Two-electron density-matrix bounds for AlO₂⁻ with Al–O at 2 Å, (16e, 12o)

The model geometry is linear, with these bond lengths in Å: each Al–O 1.63. From there Al–O1 and Al–O2 are set to 2 Å, the pieces moving rigidly. H is the Coulomb Hamiltonian of 16 electrons in the 12 natural orbitals of a ¹Ag CASSCF/cc-pVDZ solution, with 7 inner orbitals (3 ag, 2 b₁u, 1 b₂u, 1 b₃u) kept full. This finite model is defined by its integrals in double precision, and its lower bounds say nothing about the continuum.

Orbitals (D2h labels; main atomic weights):
1 (b₁u): mainly s (σ); O 2s 90%, Al 3p 9%
2 (ag): mainly s (σ); O 2s 98%
3 (b₂u), 4 (b₃u): π(Al–O); O 2p 77%, Al 3p 23%
5 (b₂g), 6 (b₃g): nonbonding π; O 2p 99%
7 (ag): σ(Al–O); O 2p 52%, Al 3s 48%
8 (b₁u): σ(Al–O); O 2p 84%, Al 3p 14%
9 (ag): σ*(Al–O); Al 3s 49%, O 2p 47%
10 (b₂u), 11 (b₃u): π*(Al–O); Al 3p 71%, O 2p 23%
12 (b₁u): σ*(Al–O); Al 3p 56%, O 2p 14%, non-valence 22%

The determinant Φ with occupations |222222220000⟩ lies at −391.5023 hartree. E is H's lowest singlet eigenvalue, in millihartree (mEh) from there, and −E will be called the correlation energy. How closely does each positivity condition bound E, and what does it forbid?

Energy bounds are rounded outwards (lower ones down, upper ones up). The gaps and percentages that follow come from the printed numbers, and are rounded down where marked ≥.

⟨H⟩ is linear in the one- and two-electron density matrices (the moments), so its minimum under conditions that every state obeys is a lower bound, here certified in interval arithmetic. The minimizing moments are called the optimum. With annihilators a, occupations n = a†a and their total N, ⟨B†B⟩ ≥ 0 for any linear combination B of monomials aa (D), a†a† (Q) or a†a (G). For aaa (T1) or a†aa (T2), the three-electron terms cancel in ⟨B†B + BB†⟩ ≥ 0. The moments are spin-invariant, and obey the sum rules ⟨X(N − 16)⟩ = ⟨XS_z⟩ = 0 for X = 1 or a†a. So the 16 electrons form 36 singlet and 84 triplet pairs, and the 8 holes 10 and 18. The 858 distinct moments fill blocks of these sizes.
operators | Ag | B₁g | B₂g | B₃g | Au | B₁u | B₂u | B₃u
D, Q, spin 0 | 20 | 5 | 9 | 9 | 4 | 13 | 9 | 9
D, Q, spin 1 | 8 | 5 | 9 | 9 | 4 | 13 | 9 | 9
G, spin 0 | 28 | 10 | 18 | 18 | 8 | 26 | 18 | 18
G, spin 1 | 28 | 10 | 18 | 18 | 8 | 26 | 18 | 18
T1, spin 1/2 | 89 | 54 | 71 | 71 | 54 | 89 | 72 | 72
T1, spin 3/2 | 28 | 27 | 30 | 30 | 27 | 28 | 25 | 25
T2, spin 1/2 | 270 | 162 | 214 | 214 | 162 | 270 | 218 | 218
T2, spin 3/2 | 117 | 81 | 101 | 101 | 81 | 117 | 97 | 97

H couples Φ by V = 142 mEh to a function with occupations |222222202000⟩ that lies Δ = 592 above it, so those two alone reach about Δ/2 − √(V² + Δ²/4) = −32. Full CI (9,189 ¹Ag functions) gives a state Ψ with the leading weights |222222220000⟩ 0.828, |222222202000⟩ 0.021, |222221211100⟩ 0.020, |222212211010⟩ 0.020, |222211220110⟩ 0.011, |222222111001⟩ 0.010 and occupations 1.998, 1.998, 1.963, 1.963, 1.942, 1.942, 1.941, 1.877, 0.154, 0.094, 0.094, 0.034. Ψ proves E ≤ −218.12 and is numerically exact, so a lower bound's gap to that is its own slack. Among cheaper upper bounds, CISD (95 functions) gives −177, CISDT (555 functions) gives −200.2 and CISDTQ (2,199 functions) gives −214.2.

In the ladder, Pauli caps each spin orbital at one electron. An eigenvalue is the least value of a condition's mean square over B with coefficients of norm 1, and the last column has those below −10⁻⁵ of the next two conditions, at each optimum.
conditions | E ≥ | gap | gap over −E | seconds | eigenvalues
D | −38956 | 38737.88 | 17760% | 0.3 | Q −7.0, G −56
D+Pauli | −31641 | 31422.88 | 14406% | 0.3 | Q −1.0, G −14
DQ | −2892 | 2673.88 | 1226% | 0.3 | G −2.9, T1 −0.50
DG | −316.8 | 98.68 | 45% | 0.4 | Q −0.18, T1 −0.16
DQG | −251.5 | 33.38 | 15% | 0.4 | T1 −0.013, T2 −0.026
DQG+T1 | −244.5 | 26.38 | 12% | 1.3 | T2 −0.022
DQG+T2 | −221.82 | 3.70 | 1.7% | 11 | –
DQG+T1+T2 | −221.82 | 3.70 | 1.7% | 12 | –

D alone lets orbital 2 [mainly s (σ)] hold 7.58 electrons, and Pauli closes 19% of the D gap.

The D+Pauli optimum violates Q, for example on orbitals 5, 6 [nonbonding π]. For B = a†₅↑a†₆↓, B†B = (1−n₅↑)(1−n₆↓) = 1 − n₅↑ − n₆↓ + n₅↑n₆↓ has the mean 0.005 in Ψ, but −1.000 in that optimum. In all, Q closes 91% of the D+Pauli gap. Imposing this inequality alone gains next to nothing. All of Q on these 2 orbitals gives E ≥ −31604, or 0.1% of the gain from Q.

The DQ optimum violates G, for example on orbitals 3, 4 [π(Al–O)] and 5, 6 [nonbonding π]. Take B₁ = a†₄↓a₅↓ and B₂ = a†₃↑a₆↑.
rounded mean of | Ψ | DQ
B₁†B₁ = (1−n₄↓)n₅↓ = n₅↓ − n₄↓n₅↓ | 0.018 | 0.063
B₂†B₂ = (1−n₃↑)n₆↑ = n₆↑ − n₃↑n₆↑ | 0.018 | 0.063
B₁†B₂ = a†₅↓a₄↓a†₃↑a₆↑ = −a†₃↑a†₅↓a₆↑a₄↓ | 0.001 | −0.516
In the last column the cross term's size exceeds the Cauchy–Schwarz limit √(0.063×0.063) = 0.063. For B = B₁ + B₂, ⟨B†B⟩ = 0.063 + 0.063 − 2×0.516 = −0.906, against 0.038 in Ψ. In all, G closes 99% of the DQ gap. Imposing this 2×2 block alone gains next to nothing. All of G on these 4 orbitals gives E ≥ −2888, or 0.2% of the gain from G.

The DG optimum violates Q, for example on orbitals 3 [π(Al–O)] and 6 [nonbonding π]. For B = a†₃↑a†₆↓, B†B = (1−n₃↑)(1−n₆↓) = 1 − n₃↑ − n₆↓ + n₃↑n₆↓ has the mean 0.002 in Ψ, but −0.032 in that optimum. In all, Q closes 66% of the DG gap. Imposing this inequality alone gives E ≥ −316.6, or 0.3% of the gain from Q. All of Q on these 2 orbitals gives E ≥ −315.2, or 2.5% of that gain.

The DQG optimum violates T1, for example on orbitals 8 [σ(Al–O)] and 9, 12 [σ*(Al–O)]. For B = a₁₂↑a₉↑a₈↑ (braces are anticommutators), {B†, B} = n₈↑n₉↑n₁₂↑ + (1−n₈↑)(1−n₉↑)(1−n₁₂↑) = 1 − n₈↑ − n₉↑ − n₁₂↑ + n₈↑n₉↑ + n₈↑n₁₂↑ + n₉↑n₁₂↑ has the mean 0.001 in Ψ, but −0.011 in that optimum. In all, T1 closes 21% of the DQG gap. Imposing this inequality alone gives E ≥ −250.5, or 14% of the gain from T1. All of T1 on these 3 orbitals gives E ≥ −250.5, or 14% of that gain.

The DQG optimum violates T2, for example on orbitals 3, 4 [π(Al–O)], 6 [nonbonding π] and 10, 11 [π*(Al–O)]. Take B₁ = a†₄↑a₆↑a₃↑ and B₂ = a†₁₁↑a₁₀↑a₆↑.
rounded mean of | Ψ | DQG
{B₁†, B₁} = n₃↑(1−n₄↑)n₆↑ + (1−n₃↑)n₄↑(1−n₆↑) = n₄↑ − n₃↑n₄↑ + n₃↑n₆↑ − n₄↑n₆↑ | 0.016 | 0.029
{B₂†, B₂} = n₆↑n₁₀↑(1−n₁₁↑) + (1−n₆↑)(1−n₁₀↑)n₁₁↑ | 0.017 | 0.004
{B₁†, B₂} = −[n₆↑ + (1−n₆↑)]a†₃↑a†₁₁↑a₁₀↑a₄↑ = −a†₃↑a†₁₁↑a₁₀↑a₄↑ | 0.013 | 0.019
In the last column the cross term's size exceeds the Cauchy–Schwarz limit √(0.029×0.004) = 0.011. For B = B₁ − 2B₂, ⟨B†B + BB†⟩ = 0.029 + 4×0.004 − 4×0.019 = −0.031, against 0.032 in Ψ. In all, T2 closes 89% of the DQG gap. Imposing this 2×2 block alone gives E ≥ −251.2, or 1.0% of the gain from T2. All of T2 on these 5 orbitals gives E ≥ −250.5, or 3.4% of that gain.

T2 closes 86% of the DQG+T1 gap. Its eigenvalue −0.022 at that optimum belongs to B = 0.42 a†₃↑a₁₀↑a₆↑ + 0.32 a†₆↑a₁₀↑a₃↑ + 0.29 a†₆↓a₁₀↑a₃↓ + 0.26 a†₃↓a₁₀↑a₆↓ + 0.24 a†₄↑a₁₁↑a₆↑ + …

The optima's moments, here and above, are uncertified. In this selection, n with no arrow counts both spins, and S is an orbital's spin.
rounded mean of | Ψ | DQG+T1+T2 | DQG+T1 | DQG | DQ
n₁ | 1.998 | 1.998 | 1.997 | 1.997 | 1.928
n₂ | 1.998 | 1.998 | 1.996 | 1.997 | 1.894
n₃, n₄ | 1.963 | 1.959 | 1.941 | 1.940 | 1.383
n₅, n₆ | 1.942 | 1.939 | 1.924 | 1.919 | 1.000
n₇ | 1.941 | 1.936 | 1.929 | 1.922 | 1.230
n₈ | 1.877 | 1.871 | 1.859 | 1.857 | 1.003
n₉ | 0.154 | 0.164 | 0.221 | 0.236 | 1.168
n₁₀, n₁₁ | 0.094 | 0.101 | 0.112 | 0.113 | 1.595
n₁₂ | 0.034 | 0.036 | 0.044 | 0.046 | 0.821
a†₉↑a†₉↓a₈↓a₈↑ | −0.141 | −0.144 | −0.164 | −0.186 | −0.189
a†₉↑a†₉↓a₇↓a₇↑ | −0.077 | −0.079 | −0.071 | −0.056 | 0.123
a†₁₁↑a†₁₁↓a₅↓a₅↑ | −0.071 | −0.072 | −0.096 | −0.099 | −0.004
S₈·S₉ | −0.031 | −0.028 | −0.021 | −0.020 | 0.082
S₅·S₁₁ | −0.029 | −0.031 | −0.025 | −0.025 | 0.083

So −221.82 ≤ E ≤ −218.12. CISD provably holds at least 177/251.5 ≥ 70.3% of the correlation energy by DQG, and 177/221.82 ≥ 79.7% by DQG+T1+T2.